Weighted cluster bounds for the extended Hubbard model of poly(2,6-naphthylene)

An infinite chain of C10H6 units is modelled by one π orbital on each of the sites A, B, C, D, E, F, G, L, M, O (carbon). Each cell's bonds, with the far end's cell offset in brackets, are of seven types:
  α: A–B, G–L, with t = 2.4
  β: A–F, E–G, with t = 2.4
  γ: B–C, L–M, with t = 2.4
  δ: C–D, M–O, with t = 2.4
  ζ: D–E, F–O, with t = 2.4
  θ: E–F, with t = 2.4
  ι: L–B(1), with t = 2.2
Coordination numbers are 2 for A, C, D, G, M and O, and 3 for B, E, F and L.

  H = Σ_bonds [−t T_ij + V q_i q_j] + Σ_sites (U/2) q_i²,

with T_ij = Σ_σ (c†_iσ c_jσ + h.c.) and q_i = n_i − 1. Here V = 1 and U = 5. Energies are in eV. There are n = 11/10 electrons per site, or 11 per cell (the neutral chain has 10 per cell, so it is doped), and e is the ground-state energy per site. How well do clusters of 2 to 7 sites bound e from below?

Bounds are rounded outwards (lower ones down, upper ones up), and levels are rounded down unless marked “about”. Unless stated otherwise, gaps and percentages come from the printed numbers.

Single bonds. Sharing each site's terms equally among its bonds writes H − μ Σ q_i, with μ = 6, as a sum of two-site operators h.
  α, 2 per cell (1 = A, 2 = B): h = −2.4 T_12 + q_1 q_2 + 1.25 q_1² + (5/6) q_2² − 3 q_1 − 2 q_2. Its lowest level, with two electrons, is −4.3711.
  β, 2 per cell (1 = A, 2 = F): the same h as α.
  γ, 2 per cell (1 = B, 2 = C): h = −2.4 T_12 + q_1 q_2 + (5/6) q_1² + 1.25 q_2² − 2 q_1 − 3 q_2. Its lowest level, with two electrons, is −4.3711.
  δ, 2 per cell (1 = C, 2 = D): h = −2.4 T_12 + q_1 q_2 + 1.25(q_1² + q_2²) − 3(q_1 + q_2). Its lowest level, with three electrons, is −4.15.
  ζ, 2 per cell (1 = D, 2 = E): the same h as α.
  θ, 1 per cell (1 = E, 2 = F): h = −2.4 T_12 + q_1 q_2 + (5/6)(q_1² + q_2²) − 2(q_1 + q_2). Its lowest level, with two electrons, is −4.4783.
  ι, 1 per cell (1 = L, 2 = B): h = −2.2 T_12 + q_1 q_2 + (5/6)(q_1² + q_2²) − 2(q_1 + q_2). Its lowest level, with two electrons, is −4.0793.
A cell has ⟨Σ q_i⟩ = 1, so e ≥ [2 × (−4.3711) + 2 × (−4.3711) + 2 × (−4.3711) + 2 × (−4.15) + 2 × (−4.3711) − 4.4783 − 4.0793 + 6]/10 ≥ −4.5827.

Upper bounds come from trial states. Uncorrelated sites, filled at random so as to minimize just the on-site terms, have energy 0.262. A Hartree–Fock state (local spins up to 0.12, a net spin of 0.05 per site) gives e ≤ −2.1660. Matrix-product states of bond dimension 16, 40 and 100 give e ≤ −2.1927, −2.2573 and −2.2717. A gap is the distance from a lower bound to −2.2717, relative to the energy 0.262 + 2.2717 = 2.5337 gained over the uncorrelated sites.

Anderson's clusters. Averaging a ground state over the lattice's symmetries keeps its energy and gives equivalent terms equal means. The equivalent sites are A ~ G, B ~ L, C ~ M, D ~ O and E ~ F. So if a cluster operator h has the same total coefficient, for each type of term, as one cell of H − μ Σ q_i, then 10e − μ = ⟨h⟩, which is at least the lowest level λ of h over all sectors of particle number and Sᶻ. Each bound has its own best μ, and a cluster's means refer to a mixture of the lowest states of h with the right density. Several clusters (I, II, …) may share h, and then their λ add. In equal sharing, each of them counts once for every symmetric copy that it has per cell. The table gives the lower bound on e when each total is shared equally, and when the shares are optimized. Sites are named by position, so B1 is site B of cell 1.
row | sites | shape | bonds | largest sector | equal weights | optimized | gap | seconds
(a) | B0 C0 D0; A0 B0 F0; D0 E0 F0; L0 M0 B1 | path; path; path; path | 1γ 1δ; 1α 1β; 1ζ 1θ; 1γ 1ι | 9 | −3.3687 | −3.2403 | 38% | 0.2
(b) | A0 E0 F0 O0; G0 L0 M0 B1; B0 C0 D0 E0 | star; star; path | 1β 1ζ 1θ; 1α 1γ 1ι; 1γ 1δ 1ζ | 36 | −2.9582 | −2.7050 | 17% | 0.4
(c) | A0 E0 F0 M0 O0; G0 L0 M0 O0 B1; A0 B0 C0 D0 F0 | tree; tree; path | 1β 1δ 1ζ 1θ; 1α 1γ 1δ 1ι; 1α 1β 1γ 1δ | 100 | −2.8132 | −2.6323 | 14% | 1
(d) | A0 E0 F0 M0 O0; G0 L0 M0 O0 B1; A0 B0 E0 F0 O0 | tree; tree; tree | 1β 1δ 1ζ 1θ; 1α 1γ 1δ 1ι; 1α 1β 1ζ 1θ | 100 | −2.8682 | −2.6313 | 14% | 1
(e) | A0 B0 C0 D0 E0 F0; D0 E0 G0 L0 M0 B1 | 6-ring; tree | 1α 1β 1γ 1δ 1ζ 1θ; 1α 1β 1γ 1ζ 1ι | 400 | −2.8533 | −2.6169 | 14% | 2
(f) | E0 F0 G0 L0 M0 O0 B1; A0 B0 C0 D0 E0 F0 O0 | 6-ring, one dangling site; 6-ring, one dangling site | 1α 1β 1γ 1δ 1ζ 1θ 1ι; 1α 1β 1γ 1δ 2ζ 1θ | 1225 | −2.6627 | −2.5019 | 9.1% | 5
With equal weights (e) loses to some smaller cluster. Optimized, (c) with 5 sites beats every equal-weight row.

Number the sites as listed, from 1. Row (a) has bonds γ 12, δ 23 in I, α 12, β 13 in II, ζ 12, θ 23 in III and γ 12, ι 13 in IV. In its certificate, at μ = 1.49, h is the sum over rows of the coefficient times the average of the operators.
operators | equal share | mean at equal shares (uncertified) | optimized coefficient, rounded
T_ij on γ bonds, total −4.8:
  I: T_12 | 1/2 | 0.77 | −3.33
  IV: T_12 | 1/2 | 1.43 | −1.47
q_i² on B and L, total 5:
  I: q_1² | 1/4 | 0.12 | 0.1
  II: q_2² | 1/4 | 0.36 | 1.15
  IV: q_1² | 1/4 | 0.47 | 3.08
  IV: q_3² | 1/4 | 0.60 | 0.67
q_i² on C and M, total 5:
  I: q_2² | 1/2 | 0.44 | 5
  IV: q_2² | 1/2 | 0.54 | 0
q_i² on D and O, total 5:
  I: q_3² | 1/2 | 0.41 | 2.17
  III: q_1² | 1/2 | 0.43 | 2.83
q_i² on E and F, total 5:
  II: q_3² | 1/3 | 0.34 | 0.89
  III: q_2² | 1/3 | 0.46 | 4.3
  III: q_3² | 1/3 | 0.11 | −0.19
q_i q_j on γ bonds, total 2:
  I: q_1 q_2 | 1/2 | −0.08 | 1.14
  IV: q_1 q_2 | 1/2 | −0.25 | 0.86
q_i on B and L, total −2.98:
  I: q_1 | 1/4 | −0.02 | −0.06
  II: q_2 | 1/4 | 0.004 | −0.77
  IV: q_1 | 1/4 | −0.02 | −1.56
  IV: q_3 | 1/4 | 0.55 | −0.59
q_i on C and M, total −2.98:
  I: q_2 | 1/2 | 0.01 | −3.01
  IV: q_2 | 1/2 | 0.47 | 0.03
q_i on D and O, total −2.98:
  I: q_3 | 1/2 | 0.02 | −1.2
  III: q_1 | 1/2 | 0.04 | −1.78
q_i on E and F, total −2.98:
  II: q_3 | 1/3 | 0.03 | −0.55
  III: q_2 | 1/3 | −0.03 | −2.67
  III: q_3 | 1/3 | −0.01 | 0.24
The terms that leave no choice add −4.8 T_23 + 2 q_2 q_3 on I; −4.8 T_12 − 4.8 T_13 + 5 q_1² + 2 q_1 q_2 + 2 q_1 q_3 − 2.98 q_1 on II; −4.8 T_12 − 2.4 T_23 + 2 q_1 q_2 + q_2 q_3 on III; −2.2 T_13 + q_1 q_3 on IV.
With 0, 1, 2, … electrons the lowest levels are about 14.68, 0.17, −8.98, −9.483, −9.476, −3.65, 6.14 on I; 15.34, −0.45, −10.67, −11.612, −11.611, −4.48, 6.74 on II; 14.15, 0.48, −8.611, −8.609, −8.608, −3.40, 5.73 on III; 7.73, 0.03, −4.11, −4.193, −4.186, −1.61, 3.49 on IV. The proved minima give e ≥ [−9.4830 − 11.6117 − 8.6113 − 4.1935 + 1.49]/10 ≥ −3.2410. A separate certificate, not shown, has less rounded coefficients, and its own minima over all particle numbers give −3.2403. Equal weights let ⟨T_12⟩ in IV exceed ⟨T_12⟩ in I by 0.66, and the optimum brings both to about 1.14.

Reweighting (a) gains 0.1284, or 12% of its gap at equal weights. By the unrounded bounds of separate runs, reweighting only q_i gives 33% of that gain, only q_i² gives 29%, only T_ij gives 16% and only q_i q_j gives 10%. Reweighting all but q_i gives 50%, all but q_i² gives 45%, all but T_ij gives 89% and all but q_i q_j gives over 99%.

The gap 0.9686 of (a) splits among the terms of H by the difference of their uncertified means:
term | coefficient per site | mean in the bound | in the best trial state | part of the gap
T_ij on α bonds | −0.48 | 1.3769 | 1.0317 | 0.1657
T_ij on β bonds | −0.48 | 1.4046 | 1.1931 | 0.1015
T_ij on δ bonds | −0.48 | 1.5696 | 1.3415 | 0.1095
T_ij on ζ bonds | −0.48 | 1.6855 | 0.9595 | 0.3485
T_ij on ι bonds | −0.22 | 1.5510 | 0.8085 | 0.1634
q_i² on A and G | 0.5 | 0.4434 | 0.4040 | −0.0197
q_i q_j on α bonds | 0.2 | −0.2072 | −0.1124 | 0.0190
q_i q_j on ζ bonds | 0.2 | −0.2848 | −0.1084 | 0.0353
q_i q_j on ι bonds | 0.1 | −0.2364 | −0.0782 | 0.0158
Ten smaller terms, not listed, make up 0.0296.

Result: −2.5019 ≤ e ≤ −2.2717 eV, a gap of 9.1%. The lower bound comes from row (f), by a separate certificate that is not shown. The best mean-field energy found, −2.1660, is too high by 0.1057 to 0.3359.